The ground-state spin of Cr₇ as a 7-site fragment of the face-centred cubic lattice

All 7 sites are Cr³⁺ (s = 3/2). H = Σ J Sᵢ·Sⱼ over 9 bonds (model values, cm⁻¹):
J = 20 on 1–2, 2–5, 3–4, 5–6, 5–7, 6–7
J = 10 on 2–4
J = 6 on 3–5, 4–5
Without diagonalizing, which total spin from 1/2 to 21/2 has the least energy E(S)? M is the total Sᶻ.

Bounds are rounded outwards (lower ones down, upper ones up). Differences and the percentage come from the printed bounds.

Lieb–Mattis fails on the loop 2–4–5–2, with its 3 antiferromagnetic bonds. A best collinear state turns 2, 3, 6 down and frustrates 4–5, 5–7, for an energy −319.5 + 2×58.5 = −202.5 and |M| = 3/2.

S(A) sums the spins on the sites A, and a ⊗ b → c gives the sizes of two spins and of their sum. In a coupled state Sᵢ acts as gᵢS(A) (projection theorem), with g = 1 at first. Joining A to B adds the energy K times the product S(A)·S(B), where K = Σ J gᵢgⱼ over the bonds between them:
  Align S(1,5) to 3: g = 1/2.
  S₆ with S₇, 3/2 ⊗ 3/2 → 1: product (2 − 3.75 − 3.75)/2 = −2.75, K = 20, energy −55; g scales by 1/2 and 1/2.
  S₂ with S(6,7), 3/2 ⊗ 1 → 5/2: product (8.75 − 3.75 − 2)/2 = 1.5, K = 0, energy 0; g scales by (3.75 + 1.5)/8.75 = 3/5 and 2/5.
  S(1,5) with S(2,6,7), 3 ⊗ 5/2 → 1/2: product (0.75 − 12 − 8.75)/2 = −10, K = 2×20×(1/2)×(3/5) + 2×20×(1/5)×(1/2) = 16, energy −160; g scales by (12 − 10)/0.75 = 8/3 and −5/3.
  S(1,2,5,6,7) with S₄, 1/2 ⊗ 3/2 → 2: product (6 − 0.75 − 3.75)/2 = 0.75, K = 10×(−1) + 6×(4/3) = −2, energy −1.5; g scales by (0.75 + 0.75)/6 = 1/4 and 3/4.
  S(1,2,4,5,6,7) with S₃, 2 ⊗ 3/2 → 1/2: product (0.75 − 6 − 3.75)/2 = −4.5, K = 20×(3/4) + 6×(1/3) = 17, energy −76.5.
So min E ≤ −55 − 160 − 1.5 − 76.5 = −293, with S = 1/2. A matrix-product state certifies E(1/2) ≤ −304.88. Any sector with a lower bound above that is out.

Split H − 30M into solvable pieces, whose minima add up to a lower bound. M′ is a piece's own M:
  15 S₁·S₂ − 30M′ is least at 3/2 ⊗ 3/2 → 1: 15×(−2.75) − 30×1 = −71.25
  20 S₃·S₄ − 30M′ is least at 3/2 ⊗ 3/2 → 1: 20×(−2.75) − 30×1 = −85
  4 S₂·S(1,5) is least at 3/2 ⊗ 3 → 3/2: 4×(−6) = −24
  3 S₂·S(4,5) is least at 3/2 ⊗ 3 → 3/2: 3×(−6) = −18
  S₂·S(1,4,5) is least at 3/2 ⊗ 9/2 → 3: −8.25
  6 S₅·S(2,3) is least at 3/2 ⊗ 3 → 3/2: 6×(−6) = −36
  3 S(2,4,5)² is least at spin 1/2: 3×0.75 = 2.25
  10 S(5,6,7)² − 30M′ is least at spin 1/2: 10×0.75 − 30×(1/2) = −7.5
Bonds in several pieces get their full J: 15 + 4 + 1 = 20 on 1–2; 6 + 3 + 1 = 10 on 2–4; 2×6 + 4 + 3 + 1 = 20 on 2–5. The pieces' fields total 30 on every site. Subtract the squares' s(s+1) terms, 146.25. The sum is −71.25 − 85 − 24 − 18 − 8.25 − 36 + 2.25 − 7.5 − 146.25 = −394, so at M = S, E(S) ≥ −394 + 30S. That reaches −304.88 at S ≈ 2.97, and excludes S ≥ 7/2.

A moment bound minimizes ⟨H⟩ requiring only ⟨O†O⟩ ≥ 0 for spin polynomials O of a given degree (at degree 3, scalars and vectors on connected sites), and that S² acts as S(S+1) in the moments used. Optimality adds two facts about a sector's lowest state: ⟨[H, Sᵢ·Sⱼ×Sₖ]⟩ = 0, and ⟨[O, [H, O]]⟩ ≥ 0 for O = Σ c Sᵢ·Sⱼ. Certified bounds on E(S) (costs are for S = 1/2), with a dash where one wasn't run:
S | multiplets | degree 1 (16 moments, <0.1 s) ≥ | degree 2 (167, 0.1 s) ≥ | + optimality (167, 0.1 s) ≥ | + degree 3 (551, 0.5 s) ≥ | trial ≤
1/2 | 210 | −372.48 | −306.27 | −306.06 | −304.95 | −304.88
3/2 | 364 | −362.34 | −295.56 | −294.98 | −292.45 | −290.71
5/2 | 426 | −345.35 | −276.25 | – | – | –
The spins not listed are already excluded.

Degree 1 removes none; degree 2 removes S = 3/2 and 5/2. E(1/2) is enclosed to 0.07 cm⁻¹ (0.023% of 304.88). So the ground state has S = 1/2, and not the collinear 3/2. The lowest level of another spin lies between −292.45 + 304.88 = 12.43 and −290.71 + 304.95 = 14.24 cm⁻¹ higher.

Uncertified, symmetrized ⟨Sᵢ·Sⱼ⟩ at S = 1/2 in the last relaxation (trial state in brackets), for one bond of each symmetry class: −3.08 (−3.08) on 1–2, −1.85 (−1.85) on 2–4, −2.63 (−2.63) on 2–5, −3.51 (−3.51) on 3–4, −1.63 (−1.64) on 3–5, 1.50 (1.50) on 4–5, −1.16 (−1.16) on 5–6, −2.74 (−2.75) on 6–7.